Ground state of a quantum graph with three independent loops and two Dirichlet ends

The wires are AB, AD, BC, BE, CD, AO, BO of length 1; CE, DE of length 2. On each, the Hamiltonian is −d²/dx². At an end marked O, ψ = 0. At the vertices A to E, ψ is continuous and its outgoing slopes add up to zero. Bound the lowest level λ₁.

Bounds are rounded outwards (lower ones down, upper ones up), and the tabulated energies are rounded up. Gaps come from the printed bounds.

The total length is 11, and every point has two routes to O that share no wire, so rearrangement onto an interval gives λ₁ ≥ π²/121 ≥ 0.0815.

The torsion function w solves −w″ = 1. Its vertex values, named after the vertices, obey Σ(own − neighbour's)/ℓ = Σℓ/2, summed over a vertex's wires, of lengths ℓ:

6A − 2B − 2D = 3
−A + 4B − C − E = 2
−2B + 5C − 2D − E = 4
−2A − 2C + 5D − E = 4
−2B − C − D + 4E = 5

So (A, B, C, D, E) = (1272, 1468, 1993, 1937, 2059)/274.

wire | ℓ | w, with x from the first end | maximum | ∫w | ∫w²
AB | 1 | 636/137 + 333x/274 − x²/2 | 5.358 at B | 61/12 | 25.88
AD | 1 | 636/137 + 401x/137 − x²/2 | 7.069 at D | 5.939 | 35.77
BC | 1 | 734/137 + 331x/137 − x²/2 | 7.274 at C | 6.399 | 41.25
BE | 1 | 734/137 + 364x/137 − x²/2 | 7.515 at E | 6.519 | 42.89
CD | 1 | 1993/274 + 81x/274 − x²/2 | 7.317 at x = 81/274 | 7.255 | 52.64
CE | 2 | 1993/274 + 307x/274 − x²/2 | 7.901 at x = 307/274 | 15.455 | 119.48
DE | 2 | 1937/274 + 335x/274 − x²/2 | 7.817 at x = 335/274 | 15.251 | 116.37
AO | 1 | 636/137 − 1135x/274 − x²/2 | 4.642 at A | 2.405 | 7.58
BO | 1 | 734/137 − 1331x/274 − x²/2 | 5.358 at B | 2.762 | 10.02

For a positive function, the least value of −w″/w is a lower bound (Barta), so λ₁ ≥ 1/max w ≥ 0.1265. As a trial state, w gives λ₁ ≤ ∫w/∫w² ≈ 67.07/451.9, at most 0.1485.

A bound on λ₂ comes from the trace of the Green function. Between vertices it is the inverse R of the conductance matrix, and 137R has the lower triangle

A: 86
B: 51 86
C: 60 77 147
D: 70 67 103 143
E: 58 79 101 95 157

Setting ψ = 0 at all vertices lowers no level, and reduces Σ1/λₙ by T = Σℓ(Rᵤᵤ + Rᵤᵥ + Rᵥᵥ)/3 = (223 + 299 + 310 + 322 + 393 + 810 + 790 + 86 + 86)/411 = 3319/411. It leaves the lowest levels π²/4 and π²/4. So 1/λ₁ ≤ T + 4/π², or λ₁ ≥ 0.1179, and 1/λ₂ ≤ T + 8/π² − 1/0.1485, or λ₂ ≥ 0.464.

With more digits, the energy of w is 67.06813/451.8881 ≈ 0.1484176, and its variance is 11/451.8881 − 0.1484176² ≈ 0.002315. Temple's bound is 0.1484176 − 0.002315/(0.464 − 0.1484176), so λ₁ ≥ 0.1410, above Barta's 0.1265. Each further step solves −v″ = w and replaces w by v. The table gives its energy and variance, and Temple's bound both with λ₂ ≥ 0.464 and with λ₂ ≥ 1.41, which an exact count of levels proves.

step | upper | variance | lower, with 0.464 | with 1.41 | smaller gap/upper | time so far
1 | 0.14842 | 0.002315 | 0.1410 | 0.1465 | 1.3% | <1 ms
2 | 0.1477224 | 7.36×10⁻⁶ | 0.1476991 | 0.1477165 | 0.0040% | 2 ms
3 | 0.147717649 | 5.82×10⁻⁸ | 0.147717464 | 0.147717602 | 3.2×10⁻⁵% | 3 ms